The ground-state spin of Ni₁₂ as a 12-site fragment of the face-centred cubic lattice

All 12 sites are Ni²⁺ (s = 1). H = Σ J Sᵢ·Sⱼ over 20 bonds (model values, cm⁻¹):
J = 8 on 1–3, 1–6, 2–3, 2–6, 3–4, 3–5, 3–6, 3–7, 4–7, 5–7, 6–8, 6–9, 6–10, 7–10, 7–11, 7–12, 8–10, 9–10, 10–11, 10–12
Without diagonalizing, which total spin from 0 to 12 has the least energy E(S)? M is the total Sᶻ.

Bounds are rounded outwards (lower ones down, upper ones up). Differences and the percentage come from the printed bounds.

Lieb–Mattis fails on the loop 1–3–6–1, with its 3 antiferromagnetic bonds. A best collinear state turns 3, 6, 7, 10 down and frustrates 3–6, 3–7, 6–10, 7–10, for an energy −160 + 2×32 = −96 and |M| = 4.

S(A) sums the spins on the sites A, and a ⊗ b → c gives the sizes of two spins and of their sum. In a coupled state Sᵢ acts as gᵢS(A) (projection theorem), with g = 1 at first. Joining A to B adds the energy K times the product S(A)·S(B), where K = Σ J gᵢgⱼ over the bonds between them:
  Align S(1,8,9) to 3: g = 1/3.
  Align S(2,4,5) to 3: g = 1/3.
  Align S(11,12) to 2: g = 1/2.
  S(1,8,9) with S₆, 3 ⊗ 1 → 2: product (6 − 12 − 2)/2 = −4, K = 3×8×(1/3) = 8, energy −32; g scales by (12 − 4)/6 = 4/3 and −1/3.
  S(2,4,5) with S₃, 3 ⊗ 1 → 2: product (6 − 12 − 2)/2 = −4, K = 3×8×(1/3) = 8, energy −32; g scales by (12 − 4)/6 = 4/3 and −1/3.
  S(2,3,4,5) with S(11,12), 2 ⊗ 2 → 4: product (20 − 6 − 6)/2 = 4, K = 0, energy 0; g scales by 1/2 and 1/2.
  S(2,3,4,5,11,12) with S₇, 4 ⊗ 1 → 3: product (12 − 20 − 2)/2 = −5, K = 8×(−1/6) + 2×8×(2/9) + 2×8×(1/4) = 56/9, energy −280/9; g scales by (20 − 5)/12 = 5/4 and −1/4.
  S(1,6,8,9) with S(2,3,4,5,7,11,12), 2 ⊗ 3 → 5: product (30 − 6 − 12)/2 = 6, K = 8×(−5/24)×(4/9) + 8×(−1/3)×(5/18) + 8×(−1/3)×(−5/24) = −25/27, energy −50/9; g scales by (6 + 6)/30 = 2/5 and 3/5.
  S(1…9,11,12) with S₁₀, 5 ⊗ 1 → 4: product (20 − 30 − 2)/2 = −6, K = 8×(−2/15) + 8×(−3/20) + 2×8×(8/45) + 2×8×(3/16) = 161/45, energy −322/15.
So min E ≤ −2×32 − 280/9 − 50/9 − 322/15 = −1832/15, with S = 4. A matrix-product state certifies E(4) ≤ −132.41. Any sector with a lower bound above that is out.

Split H − 32M into solvable pieces and their symmetry images, whose minima add up to a lower bound. M′ is a piece's own M:
  (2/3) S₃·S(1,2,4) − 2M′ is least at 1 ⊗ 3 → 2: (2/3)×(−4) − 2×2 = −20/3 [16 images]
  2 S₃·S(1,2,4,5) − 8M′ is least at 1 ⊗ 4 → 3: 2×(−5) − 8×3 = −34; likewise S₆·S(1,2,8,9), S₇·S(4,5,11,12) and S₁₀·S(8,9,11,12)
  2 S(1,3,6)² − 4M′ is least at spin 0: 2×0 − 4×0 = 0 [8 images]
Bonds in several pieces get their full J: 4 + 2 + 3×2/3 = 8 on 1–3; 2×4 = 8 on 3–6 (and bonds equivalent by symmetry). The pieces' fields total 2×8 + 4 + 6×2 = 32 on 1, 2, 4, 5, 8, 9, 11, 12; 8 + 4×4 + 4×2 = 32 on 3, 6, 7, 10. Subtract the squares' s(s+1) terms, 96. The sum is −16×20/3 − 4×34 − 96 = −1016/3, so at M = S, E(S) ≥ −1016/3 + 32S. That reaches −132.41 at S ≈ 6.45, and excludes S ≥ 7.

A moment bound minimizes ⟨H⟩ requiring only ⟨O†O⟩ ≥ 0 for spin polynomials O of a given degree (at degree 3, scalars and vectors on connected sites), and that S² acts as S(S+1) in the moments used. Optimality adds two facts about a sector's lowest state: ⟨[H, Sᵢ·Sⱼ×Sₖ]⟩ = 0, and ⟨[O, [H, O]]⟩ ≥ 0 for O = Σ c Sᵢ·Sⱼ. Certified bounds on E(S) (costs are for S = 4), with a dash where one wasn't run:
S | multiplets | degree 1 (7 moments, <0.1 s) ≥ | degree 2 (109, <0.1 s) ≥ | + optimality (109, 0.2 s) ≥ | + degree 3 (486, 0.9 s) ≥ | trial ≤
0 | 4213 | −181.02 | −124.82 | – | – | –
1 | 11,298 | −181.79 | −126.07 | – | – | –
2 | 15,026 | −183.30 | −128.06 | – | – | –
3 | 14,938 | −185.53 | −130.64 | −130.48 | −128.72 | −126.60
4 | 12,078 | −188.39 | −133.74 | −133.65 | −132.56 | −132.41
5 | 8162 | −191.58 | −124.63 | −124.11 | −120.45 | −119.76
6 | 4642 | −189.29 | −108.04 | – | – | –
The spins not listed are already excluded.

Degree 1 removes none; degree 2 removes S = 0 to 3, 5 and 6. E(4) is enclosed to 0.15 cm⁻¹ (0.11% of 132.41). So the ground state has S = 4, as the collinear state suggests. The lowest level of another spin lies between −128.72 + 132.41 = 3.69 and −126.6 + 132.56 = 5.96 cm⁻¹ higher.

Uncertified mean ⟨Sᶻᵢ⟩ at M = S = 4 in the last relaxation (trial state in brackets): 0.81 (0.82) on {1,2,4,5,8,9,11,12}, −0.63 (−0.63) on {3,6,7,10}. Over all sites they add up to M, apart from rounding.